Choosing moments to bound the energy of an open chain of 8 sites in the Hubbard model

The eight sites have one orbital each, and the seven bonds are 1–2–…–8. The Hamiltonian is H = −t Σ hᵢⱼ + Σ εᵢnᵢ + U Σ nᵢ↑nᵢ↓, where hᵢⱼ = Σσ (c†ᵢσ cⱼσ + h.c.) hops along a bond. Here t = 1 and U = 6, so energies are in units of t. The site energy εᵢ is −2 on sites 2 and 7, and 0 elsewhere.

E₀ is the lowest energy of this finite lattice model with four electrons. Which of 11 families of constraints raise a lower bound on it most cheaply?

Bounds are rounded outwards (lower ones down, upper ones up). Unless stated otherwise, gaps and percentages come from the printed numbers.

The one-electron levels are −2.802, −2.763, −1.445, −0.437, 0.247, 0.483, 1 and 1.716, so four free electrons close a shell below a gap of 1.318, at a total of −11.13. With the interaction, the best determinant found, which breaks spin symmetry with |n↑ − n↓| up to 0.79, gives E₀ ≤ −7.69058, and a Lanczos vector of spin 0 over 784 determinants gives E₀ ≤ −8.33049. Their difference, 0.63991, serves as the correlation energy.

A ground state makes the matrix ⟨A†B⟩ positive semidefinite for A, B in any list of operators, and has ⟨A†(Σnᵢ − 4)⟩ = 0, so the least ⟨H⟩ under these conditions is a lower bound. The first list has 1, cᵢσ, nᵢ, nᵢ↑nᵢ↓, cᵢ↑cᵢ↓, the spins Sᵢ and their adjoints. Averaging over spin rotations and the symmetry (1↔8, 2↔7, 3↔6, 4↔5) leaves 116 unknown moments, and the bound is −10.49316. No state has the optimal moments found. They make site 2 empty, single and double with probabilities p₀ = 0.000, p₁ = 1.000 and p₂ = 0.000, for which Cauchy–Schwarz limits √(⟨h₁₂⟩² + ⟨h₂₃⟩²) to √(8p₁)(√p₀ + √p₂) = 0.00, yet they have √(0.993² + 1.406²) = 1.72.

At site 2 the equations of motion are
  [c₂↑, H] = −2c₂↑ − c₁↑ − c₃↑ + 6n₂↓c₂↑,
  [n₂↓c₂↑, H] = 4n₂↓c₂↑ − (n₂↓c₁↑ − S⁻₂c₁↓ + c†₁↓c₂↑c₂↓) − (n₂↓c₃↑ − S⁻₂c₃↓ + c†₃↓c₂↑c₂↓).
They suggest some of these 11 candidates, each taken together with adjoints, spin-rotated images and i ↔ j:
- Hubbard operators: nᵢ↓cᵢ↑ on the 8 sites
- bond hops: c†ᵢσ cⱼσ′ on the 7 bonds
- bond pairs: cᵢσ cⱼσ′ on the 7 bonds
- spin-dressed electrons: Sᶻᵢcⱼ↑ + S⁻ᵢcⱼ↓ on the 7 bonds
- pair-dressed holes: c†ⱼ↓cᵢ↑cᵢ↓ on the 7 bonds
- spin-3/2 operators: S⁺ᵢcⱼ↓ on the 7 bonds
- electron triples: cᵢ↑cᵢ↓cⱼ↑ on the 7 bonds
- distant spin dressings: Sᶻᵢcₖ↑ + S⁻ᵢcₖ↓ on the 6 pairs i, k two bonds apart
- distant hops: c†ᵢσ cₖσ′ on the 6 pairs i, k two bonds apart
- three-site operators: the spin-½ parts of c†cc, one factor per site, on the 6 connected triples
- four-site density matrices: ρ ⪰ 0 on the 5 connected sets of four

Each round tries every candidate left. The table gives the share of the remaining gap that it closes, and in brackets the moments that it adds. Of those that close at least 2% and a third of the round's largest share, the best per added moment is kept. A row ends when its family is kept. We stop after six rounds. Figures for sets whose bounds aren't printed use unrounded values.

candidate | round 1 | round 2 | round 3 | round 4 | round 5 | round 6
Hubbard operators | 57% (44)
bond hops | 80% (115) | 62% (108) | 16% (99) | 12% (56) | 11% (52) | 12% (42)
bond pairs | 31% (52) | 4% (45) | 0% (42) | 3% (23) | 5% (23) | 1% (18)
spin-dressed electrons | 0% (95) | 81% (126)
pair-dressed holes | 55% (88) | 17% (123) | 25% (186) | 19% (291) | 18% (325) | 28% (262)
spin-3/2 operators | 0% (62) | 0% (54) | 25% (33) | 4% (30) | 1% (22) | 0% (22)
electron triples | 0% (62) | 0% (54) | 0.2% (51) | 8% (30) | 6% (30) | 0% (22)
distant spin dressings | 0% (76) | 13% (103) | 26% (158) | 31% (276)
distant hops | 16% (94) | 0% (88) | 5% (77) | 3% (62) | 5% (56) | 0% (46)
three-site operators | 0% (341) | 30% (440) | 59% (616)
four-site density matrices | 93% (2116) | 92% (2088) | 85% (2024) | 84% (1818) | 81% (1758)

round | added | moments | largest block | seconds for the kept set | E₀ ≥ | gap/correlation energy
1 | Hubbard operators | 160 | 8 | 0.04 | −9.25787 | 145%
2 | spin-dressed electrons | 286 | 15 | 0.1 | −8.50706 | 28%
3 | three-site operators | 902 | 33 | 1.1 | −8.40358 | 11%
4 | distant spin dressings | 1178 | 39 | 1.5 | −8.38057 | 7.8%
5 | four-site density matrices | 2936 | 39 | 18 | −8.34022 | 1.5%
6 | bond hops | 2978 | 39 | 16 | −8.33909 | 1.3%

The spin-dressed electrons work together with the Hubbard operators: they raise the bound by under 0.001 in round 1, but by 0.75081 in round 2. Once the spin-dressed electrons are in, the gain from four-site density matrices falls from 0.851 to 0.150. Leaving one family out of the final set multiplies its gap by 3.5 (Hubbard operators), 3.1 (spin-dressed electrons), 1.71 (three-site operators), 1.17 (distant spin dressings), 5.2 (four-site density matrices) and 1.13 (bond hops).

Here are some uncertified moments of the optima found, beside the symmetry-averaged trial state's. Spin correlations are left out where the energy needn't fix them yet.

moment | round 1 | round 2 | round 6 | trial state
⟨n₁⟩ | 0.231 | 0.228 | 0.232 | 0.233
⟨n₂⟩ | 0.868 | 0.845 | 0.864 | 0.866
⟨n₃⟩ | 0.389 | 0.480 | 0.486 | 0.489
⟨n₄⟩ | 0.513 | 0.447 | 0.417 | 0.412
⟨n₁↑n₁↓⟩ | 0.0004 | 0.001 | 0.002 | 0.002
⟨n₂↑n₂↓⟩ | 0.010 | 0.038 | 0.045 | 0.046
⟨n₃↑n₃↓⟩ | 0.001 | 0.008 | 0.012 | 0.012
⟨n₄↑n₄↓⟩ | 0.001 | 0.004 | 0.005 | 0.005
⟨h₁₂⟩ | 0.887 | 0.805 | 0.804 | 0.807
⟨h₂₃⟩ | 0.886 | 0.926 | 0.926 | 0.933
⟨h₃₄⟩ | 0.714 | 0.793 | 0.788 | 0.784
⟨h₄₅⟩ | 0.969 | 0.703 | 0.605 | 0.589
⟨S₁·S₂⟩ | – | −0.065 | −0.078 | −0.080
⟨S₂·S₃⟩ | – | −0.223 | −0.248 | −0.254
⟨S₃·S₄⟩ | – | −0.036 | −0.036 | −0.034
⟨S₄·S₅⟩ | – | −0.033 | −0.033 | −0.029

The mean occupations per one-electron orbital, each rounded on its own, are:

level | round 1 | round 2 | round 6 | trial state
−2.802 | 1.423 | 1.407 | 1.390 | 1.401
−2.763 | 1.368 | 1.506 | 1.583 | 1.585
−1.445 | 1.155 | 0.777 | 0.645 | 0.621
−0.437 | 0.007 | 0.097 | 0.133 | 0.144
0.247 | 0.010 | 0.025 | 0.037 | 0.038
0.483 | 0.025 | 0.130 | 0.141 | 0.143
1.000 | 0.010 | 0.042 | 0.055 | 0.052
1.716 | 0.002 | 0.015 | 0.016 | 0.017

With the multipliers checked in interval arithmetic, the families kept give −8.33909 ≤ E₀ ≤ −8.33049. For other values of U, here is the bracket with the first list and Hubbard operators, and the share of it that one more family closes. Families that would need 1800 moments or more in the original model are left out.

U | −2 | 1 | 2 | 4 | 8 | 16
E₀ ≤ | −13.943 | −10.123 | −9.432 | −8.686 | −8.129 | −7.801
E₀ ≥ | −13.957 | −10.158 | −9.627 | −9.330 | −9.218 | −9.158
bond hops | 28% | 34% | 49% | 60% | 63% | 62%
bond pairs | 0% | 0% | 0% | 1% | 4% | 3%
spin-dressed electrons | 82% | 86% | 85% | 82% | 80% | 79%
pair-dressed holes | 70% | 46% | 26% | 22% | 13% | 7%
spin-3/2 operators | <0.1% | 0% | 0% | 0% | 0% | 0%
electron triples | <0.1% | 0% | 0% | 0% | 0% | 0%
distant spin dressings | 34% | 44% | 31% | 18% | 10% | 7%
distant hops | <0.1% | 0% | 0% | 0% | 0% | 0%
three-site operators | 65% | 60% | 50% | 33% | 28% | 24%